Cutting planes from counting electrons and coupling spins: 11 electrons in 8 orbitals of the radical cation of carbamic acid with its C–O3 bond stretched to 2.70 Å

CH₃NO₂⁺, the radical cation of carbamic acid (SMILES NC(=O)O, with its heavy atoms numbered from the left), with its C–O3 bond stretched from 1.22 to 2.70 Å. Bond lengths in Å: N–C 1.38. We keep 11 electrons in 8 localized ROHF/6-31G* orbitals of the doublet, and freeze the other 20. Filled in the mean field: 1 = σ(C–O3), 2 = s(O3), 3 = p(O3), 4 = p(O4), 5 = π(N–C). Half filled: 6 = p′(O3). Empty: 7 = π*(N–C), 8 = σ*(C–O3).

H = Σ h_pq E_pq + ½ Σ (pq|rs)(E_pq E_rs − δ_qr E_ps), where E_pq = a_p†a_q + b_p†b_q, and a and b annihilate up and down electrons. Our bounds are for this finite model, defined by these rounded integrals, with h_pq = h_qp, (pq|rs) = (qp|rs) = (rs|pq) and all others zero. Repulsion integrals under 10 were replaced by their mean field. All energies are in millihartree.
h11 = −4218, h22 = −5791, h33 = −5164, h44 = −3350, h55 = −3143, h66 = −5219, h77 = −3178, h88 = −4503, h12 = −75, h13 = 1, h14 = −43, h15 = 90, h18 = 658, h24 = −1, h25 = 2, h28 = 106, h35 = 1, h45 = −100, h47 = 100, h48 = 57, h56 = −2, h57 = 179, h58 = −209, h78 = −42
(11|11) = 486, (11|22) = 411, (11|33) = 396, (11|44) = 267, (11|55) = 269, (11|66) = 400, (11|77) = 383, (11|88) = 457, (22|22) = 806, (22|33) = 784, (22|44) = 148, (22|55) = 160, (22|66) = 796, (22|77) = 180, (22|88) = 539, (33|33) = 822, (33|44) = 149, (33|55) = 160, (33|66) = 752, (33|77) = 180, (33|88) = 514, (44|44) = 704, (44|55) = 259, (44|66) = 149, (44|77) = 415, (44|88) = 257, (55|55) = 574, (55|66) = 160, (55|77) = 412, (55|88) = 249, (66|66) = 850, (66|77) = 180, (66|88) = 522, (77|77) = 532, (77|88) = 328, (88|88) = 498
(12|12) = 50, (13|13) = 13, (15|15) = 10, (16|16) = 13, (17|17) = 38, (18|18) = 200, (23|23) = 160, (26|26) = 162, (28|28) = 92, (36|36) = 42, (38|38) = 24, (47|47) = 77, (57|57) = 89, (58|58) = 13, (68|68) = 25, (78|78) = 21
(11|12) = 17, (11|18) = 49, (11|28) = −27, (11|45) = 19, (11|47) = −47, (11|57) = −59, (11|58) = 24, (22|14) = 11, (22|15) = −31, (22|18) = −233, (22|47) = −13, (22|48) = −15, (22|57) = −13, (22|58) = 49, (22|78) = 11, (33|14) = 10, (33|15) = −28, (33|18) = −215, (33|47) = −13, (33|48) = −14, (33|57) = −13, (33|58) = 46, (33|78) = 10, (44|18) = 84, (44|28) = −13, (44|47) = 122, (44|48) = 15, (44|57) = −58, (55|15) = 20, (55|18) = 74, (55|28) = −13, (55|47) = −46, (55|57) = 91, (55|58) = −40, (55|78) = −21, (66|14) = 10, (66|15) = −29, (66|18) = −220, (66|47) = −13, (66|48) = −14, (66|57) = −13, (66|58) = 47, (66|67) = 10, (66|78) = 11, (77|15) = 21, (77|18) = 146, (77|28) = −20, (77|45) = 21, (77|47) = −44, (77|57) = −55, (77|58) = −10, (88|18) = −54, (88|28) = −16, (88|45) = 11, (88|47) = −27, (88|57) = −39, (88|58) = 31
(12|28) = −67, (13|38) = −18, (14|17) = −12, (15|17) = −14, (15|18) = 24, (15|78) = −11, (16|68) = −18, (17|78) = 26, (18|45) = 12, (18|47) = −25, (18|57) = −35, (18|58) = −17, (25|28) = 12, (45|47) = −16, (45|57) = −18, (57|58) = −20

How far can a lower bound on the energy E of the lowest doublet be raised by linear inequalities that can be derived by hand, with no new matrix conditions? The variational 2-RDM (two-electron reduced density matrix) lower bound, or bootstrap, is a semidefinite program. Its unknowns are the one- and two-body moments (expectation values), and it minimizes ⟨H⟩ under conditions that the true state meets. The moments that it finds, the minimizer, need not be those of any state. They can be taken real, and averaged over spin rotations. For an open shell, averaging over rotations makes the program smaller but the bound weaker. We start with the sum rules ⟨N⟩ = 11, ⟨E_pq N⟩ = 11⟨E_pq⟩ and ⟨S²⟩ = ¾, and with ⟨O†O⟩ ≥ 0 for every O that removes two electrons (the P condition), adds two (Q) or moves one (G). At each step we try several further conditions, and keep the cheapest that gains at least three quarters as much as the best.

For orbital 1, say, n1 = E11, m1 = 2 − n1, q1 = n1 − 1, S1 is its spin, and z1, s1 and d1 project on zero, single and double occupation. A configuration lists the number of electrons in each orbital. The upper bound comes from a truncated configuration-interaction (CI) trial state, here multireference CISD (up to two electrons moved from 22122101 or 12122102), at −29452.719. Its main configurations, with their weights rounded down, are 22122101 57.2%, 12122102 37.3%, 12121112 0.79%, 22120121 0.65%, 22122110 0.57%, 12120122 0.55%. We build several such states with the help of full CI, which is affordable here, and pick one with a small error. Full CI also guides the search, by showing how much is left to gain. Numbers are computed in floating point unless they are called proved. Proved bounds are rounded outwards. Unproved energies and gains can be off by 1 in their last digit, as we round them so that they add up. Working uses the printed numbers, an expectation value given without working uses the unrounded moments, and a 0 may be a small number rounded.

Step 1. P, Q and G give −29464.280, which leaves a gap of 11.561. We show a few of the moments, rounded, in units of 10⁻⁴. We mostly pick ones that differ a lot from the trial state's, or that a test below depends on.
moment | meaning | trial state | minimizer
m1 | holes in σ(C–O3) | 3980 | 3565
q8 | excess electrons in σ*(C–O3) | 3941 | 316
s8 | σ*(C–O3) singly occupied | 5933 | 5757
z1 | σ(C–O3) empty | 3 | 560
S1·S7 | spin correlation of σ(C–O3) and π*(N–C) | 37 | 138
S6·S8 | spin correlation of p′(O3) and σ*(C–O3) | −2875 | −775
E81² | a pair from σ(C–O3) to σ*(C–O3) | −1 | −2045
Against the trial state, the minimizer changes the terms of H that move no electrons by +4.91. Among the others, it saves most on moving a pair from σ(C–O3) to σ*(C–O3) (−40.89).

To find the numbered tests, we scan thousands of simple inequalities at the minimizer, and pick a few that it breaks, favouring short ones with a large estimated gain.

(1) X = m1 − q8, or 3 less the electrons in σ(C–O3) and σ*(C–O3), takes integer values, so X² ≥ X.
⟨X⟩ = ⟨m1 − q8⟩ = 3565 − 316 = 3249
⟨X²⟩ = ⟨1 + m1 + 2 z1 − s8 − 2 m1q8⟩ = 10000 + 3565 + 2(560) − 5757 − 2(3298) = 2332
⟨½X(X − 1)⟩ = ½(2332) − ½(3249) = −458.5, which is impossible. The trial state gives 84. Mixing in 458.5/542.5 ≈ 85% of the trial state would repair it, so alone it can close at most that much of the gap.

(2) The spin of σ(C–O3) can't pair fully with p(O3) and p′(O3) at once. They have spin j ≤ 1, and its product with a spin ½ is at least −(j + 1)/2. So S1·(S3 + S6) ≥ −s1.
⟨s1 + S1·S3 + S1·S6⟩ = 2444 + (−1802) + (−1651) = −1009, which is impossible. The trial state gives 41.

(3) The spin of σ(C–O3) can couple to π*(N–C) only while that holds one electron, and S1·S7 is −¾ in a singlet and ¼ in a triplet. So S1·S7 ≤ ¼ s7.
⟨¼ s7 − S1·S7⟩ = ¼(326) − 138 = −56.5, which is impossible. The trial state gives 35. So alone it can close at most 56.5/91.5 ≈ 62% of the gap.

A triangle inequality says that the probabilities of an occupation pattern on three spin orbitals and of its opposite have a nonnegative sum.
A condition's cost is its number of Lagrange multipliers: one for an equation or inequality, and r(r + 1)/2 for each spin block with r rows, which makes 6304 for P, Q and G. Its gain is the rise in the bound when we add it and solve again.
condition | cost | gain
(1) alone | 1 | 0.659
(2) alone | 1 | 2.008
(3) alone | 1 | 0.250
(1), (2) and (3) | 3 | 2.161
(1) for every choice of orbitals | 28 | 0.810
(3) for every choice of orbitals | 56 | 0.250
(2) for every choice of orbitals | 168 | 3.043
all triangle inequalities | 1120 | 0.266
We keep (2) for every choice of orbitals, and the gap falls to 8.518.

Step 2.
moment | meaning | trial state | minimizer
d7 | π*(N–C) doubly occupied | 174 | 274
q8 | excess electrons in σ*(C–O3) | 3941 | 1275
m5n7 | holes in π(N–C) times electrons in π*(N–C) | 642 | 1014
S5·S6 | spin correlation of π(N–C) and p′(O3) | 2 | −142
E81² | a pair from σ(C–O3) to σ*(C–O3) | −1 | −1631

(4) While π(N–C) holds one electron, the other orbitals have spin 0 or 1, to make ½ in all. Then S5·S = ½(S² + S5² − (S − S5)²) is ¾ or −¼. So S5·S ≥ −¼ s5.
⟨S5·S⟩ = ⟨¾ s5 + S1·S5 + S2·S5 + S3·S5 + S4·S5 + S5·S6 + S5·S7 + S5·S8⟩ = ¾(244) + (−102) + (−1) + (−102) + 2 + (−142) + (−95) + (−102) = −359
⟨¼ s5 + S5·S⟩ = ¼(244) + (−359) = −298, which is impossible. The trial state gives 43.

(5) Let T = S5 + S7, the spin of π(N–C) and π*(N–C), and R = S − T. They must couple to spin ½, so T·S = ½(S² + T² − R²) is 0 if T² = 0, and otherwise has these ranges: T² = ¾, −¼ to ¾; T² = 2, −½ to 1. So T² + 3 T·S ≥ 0.
⟨T²⟩ = ⟨¾ s5 + ¾ s7 + 2 S5·S7⟩ = ¾(244) + ¾(386) + 2(−95) = 282.5
⟨T·R⟩ = ⟨S1·S5 + S2·S5 + S3·S5 + S4·S5 + S5·S6 + S5·S8 + S1·S7 + S2·S7 + S3·S7 + S4·S7 + S6·S7 + S7·S8⟩ = −102 + (−1) + (−102) + 2 + (−142) + (−102) + 130 + 0 + (−122) + (−35) + (−264) + (−122) = −860
With T·S = T² + T·R, ⟨T² + 3 T·S⟩ = ⟨4 T² + 3 T·R⟩ = 4(282.5) + 3(−860) = −1450, which is impossible. The trial state gives 85.

(6) An odd number of electrons in p(O4), π(N–C), p′(O3) and π*(N–C) leaves a net spin. With Y = m4 + m5 − q6 − n7 and T = S4 + S5 + S6 + S7, Y + 2Tz is odd, so its square is at least 1, and averaging over rotations gives 3Y² + 4T² ≥ 3.
⟨Y²⟩ = ⟨1 + m4 + m5 + n7 + 2 z4 + 2 z5 − s6 + 2 d7 + 2 m4m5 − 2 m4q6 − 2 m4n7 − 2 m5q6 − 2 m5n7 + 2 q6n7⟩ = 10000 + 222 + 619 + 934 + 2(66) + 2(188) − 8908 + 2(274) + 2(68) − 2(22) − 2(347) − 2(145) − 2(1014) + 2(97) = 1197
⟨T²⟩ = ⟨¾ s4 + ¾ s5 + ¾ s6 + ¾ s7 + 2 S4·S5 + 2 S4·S6 + 2 S4·S7 + 2 S5·S6 + 2 S5·S7 + 2 S6·S7⟩ = ¾(91) + ¾(244) + ¾(8908) + ¾(386) + 2(2) + 2(−57) + 2(−35) + 2(−142) + 2(−95) + 2(−264) ≈ 6040
⟨3Y² + 4T² − 3⟩ = 3(1197) + 4(6040) − 30000 = −2249, which is impossible. The trial state gives 606. So alone it can close at most 2249/2855 ≈ 79% of the gap.

condition | cost | gain
(4) alone | 1 | 0.460
(5) alone | 1 | 0.776
(6) alone | 1 | 0.223
(1) alone | 1 | 0.087
(4) for every choice of orbitals | 8 | 1.002
(5) for every choice of orbitals | 28 | 1.145
(1) for every choice of orbitals | 28 | 0.255
all triangle inequalities | 1120 | 0.077
We keep (4) for every choice of orbitals, and the gap falls to 7.516.

Step 3.
moment | meaning | trial state | minimizer
q3 | excess electrons in p(O3) | 1 | 1236
q8 | excess electrons in σ*(C–O3) | 3941 | 1552
S1·S7 | spin correlation of σ(C–O3) and π*(N–C) | 37 | 140
S6·S8 | spin correlation of p′(O3) and σ*(C–O3) | −2875 | −1312
E81² | a pair from σ(C–O3) to σ*(C–O3) | −1 | −1490

(7) X = q3 + q6, the electrons in p(O3) and p′(O3) less 2, takes integer values, so X² ≥ X.
⟨X⟩ = ⟨q3 + q6⟩ = 1236 + 919 = 2155
⟨X²⟩ = ⟨2 − s3 − s6 + 2 q3q6⟩ = 20000 − 8753 − 9009 + 2(−172) = 1894
⟨½X(X − 1)⟩ = ½(1894) − ½(2155) = −130.5, which is impossible. The trial state gives 0.

(8) W = S6·S7 − 3 S1·S7 vanishes unless π*(N–C) has an unpaired electron. If only orbital 6 has one too, W ≥ −¾, and if only 1 has, W ≥ −¾. If both have, W is −½ in the quartet and ½ ± ½√13 in the doublets. So, rounding down, W ≥ −(11/8) s7.
⟨(11/8) s7 + S6·S7 − 3 S1·S7⟩ = (11/8)(340) + (−219) − 3(140) = −171.5, which is impossible. The trial state gives 184. So alone it can close at most 171.5/355.5 ≈ 48% of the gap.

condition | cost | gain
(7) alone | 1 | 0.163
(8) alone | 1 | 0.082
(5) alone | 1 | 0.112
(7) for every choice of orbitals | 28 | 0.163
(5) for every choice of orbitals | 28 | 0.147
(8) for every choice of orbitals | 336 | 0.101
The last addition has cut the gain of (5) from 0.776 to 0.112. We keep (7) alone, and the gap falls to 7.353.

Step 4.
moment | meaning | trial state | minimizer
q8 | excess electrons in σ*(C–O3) | 3941 | 1990
z1 | σ(C–O3) empty | 3 | 281
S1·S3 | spin correlation of σ(C–O3) and p(O3) | −1984 | −2198
S6·S8 | spin correlation of p′(O3) and σ*(C–O3) | −2875 | −1414
E81² | a pair from σ(C–O3) to σ*(C–O3) | −1 | −1211
Against the trial state, the minimizer changes the terms of H that move no electrons by +8.58. Among the others, it saves most on moving a pair from σ(C–O3) to σ*(C–O3) (−24.19).

(9) W = 8 S1·S3 + 5 S1·S6 vanishes unless σ(C–O3) has an unpaired electron. If only orbital 3 has one too, W ≥ −6, and if only 6 has, W ≥ −15/4. If both have, W is 13/4 in the quartet and −27/4 or ¼ in the doublets. So W ≥ −(27/4) s1.
⟨(27/4) s1 + 8 S1·S3 + 5 S1·S6⟩ = (27/4)(3232) + 8(−2198) + 5(−1034) = −938, which is impossible. The trial state gives 1211. So alone it can close at most 938/2149 ≈ 44% of the gap.

condition | cost | gain
(9) alone | 1 | 0.034
(5) alone | 1 | 0.109
(5) for every choice of orbitals | 28 | 0.148
(9) for every choice of orbitals | 336 | 0.035
all triangle inequalities | 1120 | 0.000
We keep (5) for every choice of orbitals, and the gap falls to 7.205.

One more scan finds no promising inequality that differs much from the earlier tests, so we stop.

Erdahl's T1 condition is ⟨O†O + OO†⟩ ≥ 0 for any sum O of products of three annihilators. The three-body terms cancel. T2 is like T1, but for products of a creator followed by two annihilators. T2′ extends T2 by letting each of its two squares add its own single annihilators, on any of the same orbitals, to O.
These four additions cost 205, and close 38% of the gap. Leaving out each addition in turn would lose 0.062, 0.001, 0.164 and 0.148. For comparison, P, Q and G would leave 7.243 with all of T1 at a cost of 15792, or 0.408 with all of T2′ at a cost of 164856. On top of all of T2′, our inequalities would still gain 0.003, so it doesn't imply them all.

For the member of the multiplet with Sz = S, which S₊ annihilates, instead of the average over rotations, P, Q and G alone would cost 18200 and leave an energy gap of 5.797.

For the conditions that we kept, the Lagrange multipliers write H as a constant plus terms with nonnegative expectation values (a sum-of-squares certificate, too long to print). Rounding them and the trial state, checking in exact arithmetic and rounding the result outwards proves −29459.925 ≤ E ≤ −29452.719.
Evaluating the certificate in the trial state shows where the remaining gap is, rounded so as to add up: 1.389 in P, 1.616 in Q, 4.014 in G, 0.086 in (2) for every choice of orbitals, 0.003 in (4) for every choice of orbitals and 0.097 in (5) for every choice of orbitals. The other condition has under 0.001. Full CI gives −29452.834, so 0.115 of the gap is the trial state's own error.